Stark shift of HSI at 300 kV/cm

Treat HSI as a rigid rotor with principal axes a, b and c, ignoring nuclear spin. Its calculated dipole (B3LYP/def2-TZVPPD) is 0.07 D along the a axis and 0.75 D along the b axis. With no angular momentum about the field, a state is a function of the field's direction n = (x, y, z) in the frame (a, b, c). In GHz, with its rounded rotational constants, a coupling of 0.5034 per D·kV/cm and L = −i n×∇ on the unit sphere,

H = 290.2 L_x² + 3.306 L_y² + 3.269 L_z² − 11x − 113y.

Bound its lowest eigenvalue E, and how well 300 kV/cm orients the dipole. All claims are about this model, not about experiment.

Bounds, including derived ones and any figure marked "at least", are rounded outwards (lower ones down, upper ones up), and the field term's minimum is rounded down. Gaps and percentages come from the printed bounds.

The field term alone gives E ≥ −113.535. To use the kinetic energy, take Barta's bound E ≥ min Hψ/ψ with ψ = exp(k·n). The linear part of this local energy is (6.575k_x − 11)x + (293.469k_y − 113)y, when k_z = 0, and the rest is −290.2(n×k)_x² − 3.306(n×k)_y² − 3.269(n×k)_z². Cancelling the linear part, with k ≈ (1.67, 0.385, 0), proves E ≥ −52.3. The better choice k = (0, 0.3, 0) has

Hψ/ψ ≈ −11x − 24.96y − 0.29x² − 26.12z².

Add 26.2(x² + y² + z² − 1), which is zero, and complete the squares:

25.91(x − 0.2123)² + 26.2(y − 0.4763)² + 0.082z² − 33.31.

Done in exact fractions, this gives E ≥ −33.4.

From above, k = (0.6, 0.37, 0) has |⟨n⟩| = coth 2|k| − 1/(2|k|) = 0.41751, with |k| = 0.70491, and energy (0.41751/0.70491)(3.2875·0.6² + 146.7345·0.37² − 11·0.6 − 113·0.37). Hence E ≤ −16.0.

For a convergent ladder, keep the spherical harmonics up to J, and within the rest replace the field term by its minimum, about −113.535. That lowers H and leaves only shell J + 1 coupled; higher shells lie above 3.269(J + 2)(J + 3) − 113.535. At J = 0 the coupled levels solve E = −11²/[3(−107.0 − E)] − 113²/[3(179.9 − E)], the rest of shell 1 lies at 180.0, and the bound is the least of all these.

J | lower | Ritz (upper) | gap/|E| | time
0 | −108 | 0 | 627% | 4 ms
1 | −97 | −15 | 476% | 4 ms
2 | −78 | −16 | 360% | 5 ms
3 | −52 | −17 | 203% | 5 ms
4 | −19.2 | −17.2 | 12% | 9 ms
5 | −17.221584 | −17.221539 | 0.00026% | 7 ms
6 | −17.221574 | −17.221571 | 1.7×10⁻⁵% | 9 ms

So the exponentials miss E by 94% from below and 7.1% from above, and the ladder passes them at J = 4 and J = 3. Second-order perturbation theory, −(11²/6.575 + 113²/293.469)/3 = −20.64, is too low by at least 3.4. Harmonic libration about the field, with quanta 27.24 and 255.5, gives half their sum less 113.535, or 27.84, too high by at least 45. Taken alone, the dipole along a gives [−4.2661, −4.2660] and the dipole along b gives [−15.393, −15.392]; their sum is too low by at least 2.4.

E is concave in the field, and its slope against the relative field is −√(11² + 113²)⟨cos⟩, for the angle between dipole and field. At 297 and 303 kV/cm it is at least −16.8999 and −17.5462, against at most −17.2215 midway. So (−16.8999 + 17.2215)/0.01 ≤ √(11² + 113²)⟨cos⟩ ≤ (−17.2215 + 17.5462)/0.01, and for HSI ⟨cos⟩ lies in [0.2832, 0.2860]. The last Ritz state has ⟨n⟩ = (0.32, 0.255, 0), uncertified, for a dipole along (0.097, 0.995, 0). The next eigenvalue of this H, 6.575 above E without a field, lies in [−3.430214, −3.430200] by the last row's matrices, which is 13.7913 to 13.7914 above it.

Gaps and ratios use the printed bounds unless stated. Intermediate decimals and uncertified values are each rounded from full precision. The comparisons with E use the table's best bounds, which are tighter than the worked exponentials'.